Casimir bounds for V₁₆ as a 16-site fragment of the honeycomb lattice

All 16 sites are V⁴⁺ (s = 1/2). H = Σ J Sᵢ·Sⱼ over 18 bonds (model values, cm⁻¹):
J = 100 on 1–3, 2–3, 2–4, 3–5, 4–7, 5–6, 5–8, 6–9, 7–8, 7–11, 8–12, 9–10, 9–13, 11–14, 12–13, 12–15, 14–15, 15–16
Bound E₀, the lowest of its 65,536 energies, by splitting H into solvable pieces.

Bounds are rounded outwards (lower ones down, upper ones up). Gaps, the slack and its shares come from the printed numbers.

If H is a sum of pieces, E₀ is at least the sum of their lowest eigenvalues. S(A) sums the spins on the sites A, so S(A)² = Σ s(s+1) + 2Σ Sᵢ·Sⱼ. Two such spins of sizes a and b, coupled to c (written a ⊗ b → c), have S(A)·S(B) = [c(c+1) − a(a+1) − b(b+1)]/2. Images are under (1 16)(2 14)(3 15)(4 11)(5 12)(6 13).

Minimizing each bond, E₀ ≥ −18×100×(1/2)×(1/2 + 1) = −1350. That would need S₃·S(1,2,5) = −3×0.75 = −2.25, below its minimum −1.25.

A star is a site with some of its neighbours. A linear program shares the couplings among stars:
  100 S₅·S(3,6,8) ≥ −100×(1/2)×(3/2 + 1) = −125; likewise S₁₂·S(8,13,15)
  100 S₉·S(6,10,13) ≥ −100×(1/2)×(3/2 + 1) = −125
  100 S₃·S(1,2) ≥ −100×(1/2)×(1 + 1) = −100; likewise S₁₅·S(14,16)
  100 S₄·S(2,7) ≥ −100×(1/2)×(1 + 1) = −100; likewise S₁₁·S(7,14)
  100 S₇·S₈ ≥ −100×(1/2)×(1/2 + 1) = −75
So E₀ ≥ −2×125 − 125 − 2×100 − 2×100 − 75 = −850.

Any state's mean energy bounds E₀ from above. A collinear state with 3, 4, 6, 8, 10, 11, 13, 15 down satisfies every bond and gives −18×25 = −450. In a coupled state Sᵢ acts as gᵢS(A) (projection theorem), with g = 1 at first. Joining A to B adds the energy K times the product S(A)·S(B), where K = Σ J gᵢgⱼ over the bonds between them:
  Align S(1,2,5) to 3/2: g = 1/3.
  Align S(4,8,11) to 3/2: g = 1/3.
  Align S(6,10,13) to 3/2: g = 1/3.
  Align S(12,14,16) to 3/2: g = 1/3.
  S(12,14,16) with S₁₅, 3/2 ⊗ 1/2 → 1: product (2 − 3.75 − 0.75)/2 = −1.25, K = 3×100×(1/3) = 100, energy −125; g scales by (3.75 − 1.25)/2 = 5/4 and −1/4.
  S(1,2,5) with S₃, 3/2 ⊗ 1/2 → 1: product (2 − 3.75 − 0.75)/2 = −1.25, K = 3×100×(1/3) = 100, energy −125; g scales by (3.75 − 1.25)/2 = 5/4 and −1/4.
  S(1,2,3,5) with S(12,14,15,16), 1 ⊗ 1 → 2: product (6 − 2 − 2)/2 = 1, K = 0, energy 0; g scales by 1/2 and 1/2.
  S(4,8,11) with S₇, 3/2 ⊗ 1/2 → 1: product (2 − 3.75 − 0.75)/2 = −1.25, K = 3×100×(1/3) = 100, energy −125; g scales by (3.75 − 1.25)/2 = 5/4 and −1/4.
  S(6,10,13) with S₉, 3/2 ⊗ 1/2 → 1: product (2 − 3.75 − 0.75)/2 = −1.25, K = 3×100×(1/3) = 100, energy −125; g scales by (3.75 − 1.25)/2 = 5/4 and −1/4.
  S(1,2,3,5,12,14,15,16) with S(4,7,8,11), 2 ⊗ 1 → 1: product (2 − 6 − 2)/2 = −3, K = 4×100×(5/24)×(5/12) = 625/18, energy −625/6; g scales by (6 − 3)/2 = 3/2 and −1/2.
  S(1…5,7,8,11,12,14,15,16) with S(6,9,10,13), 1 ⊗ 1 → 0: product (0 − 2 − 2)/2 = −2, K = 2×100×(5/16)×(5/12) = 625/24, energy −625/12.
So E₀ ≤ −4×125 − 625/6 − 625/12 = −656.25, with S = 0.

method | certified E₀ | relative gap to −734.57
18 bonds | ≥ −1350.00 | 84%
+ 34 stars | ≥ −850.00 | 16%
+ mixtures of S(A)², S(B)², S(A)·S(B) on pairs, ≤ 6 connected sites, stars or bicliques (0.3 s) | ≥ −850.00 | 16%
SDP, ⟨O†O⟩ ≥ 0 for O linear in the spins (66 moments, <0.1 s) | ≥ −1350.01 | 84%
SDP, O quadratic (2838 moments, 7 s) | ≥ −741.49 | 0.94%
collinear | ≤ −450.00 | 39%
coupled | ≤ −656.25 | 11%
matrix-product state (70 multiplets kept, S = 0, 0.7 s) | ≤ −734.57 | 0

Uncertified ⟨Sᵢ·Sⱼ⟩, averaged over images, in the matrix-product state (coupled state in brackets): −0.579 (−0.417) on 1–3, −0.302 (−0.417) on 2–3, −0.564 (−0.260) on 2–4, −0.261 (−0.417) on 3–5, −0.335 (−0.417) on 4–7, −0.511 (−0.260) on 5–6, −0.329 (−0.260) on 5–8, −0.316 (−0.417) on 6–9, −0.411 (−0.417) on 7–8, −0.540 (−0.417) on 9–10. The last split's slack, −734.57 + 850 = 115.43, divides among its pieces by how far their means in that state (from unrounded correlations) exceed their minima:
piece | mean | minimum | share with images
100 S₇·S₈ | −41 | −75 | 29%
100 S₅·S(3,6,8) | −110 | −125 | 26%
100 S₃·S(1,2) | −88 | −100 | 21%
100 S₄·S(2,7) | −90 | −100 | 17%
100 S₉·S(6,10,13) | −117.3 | −125 | 7%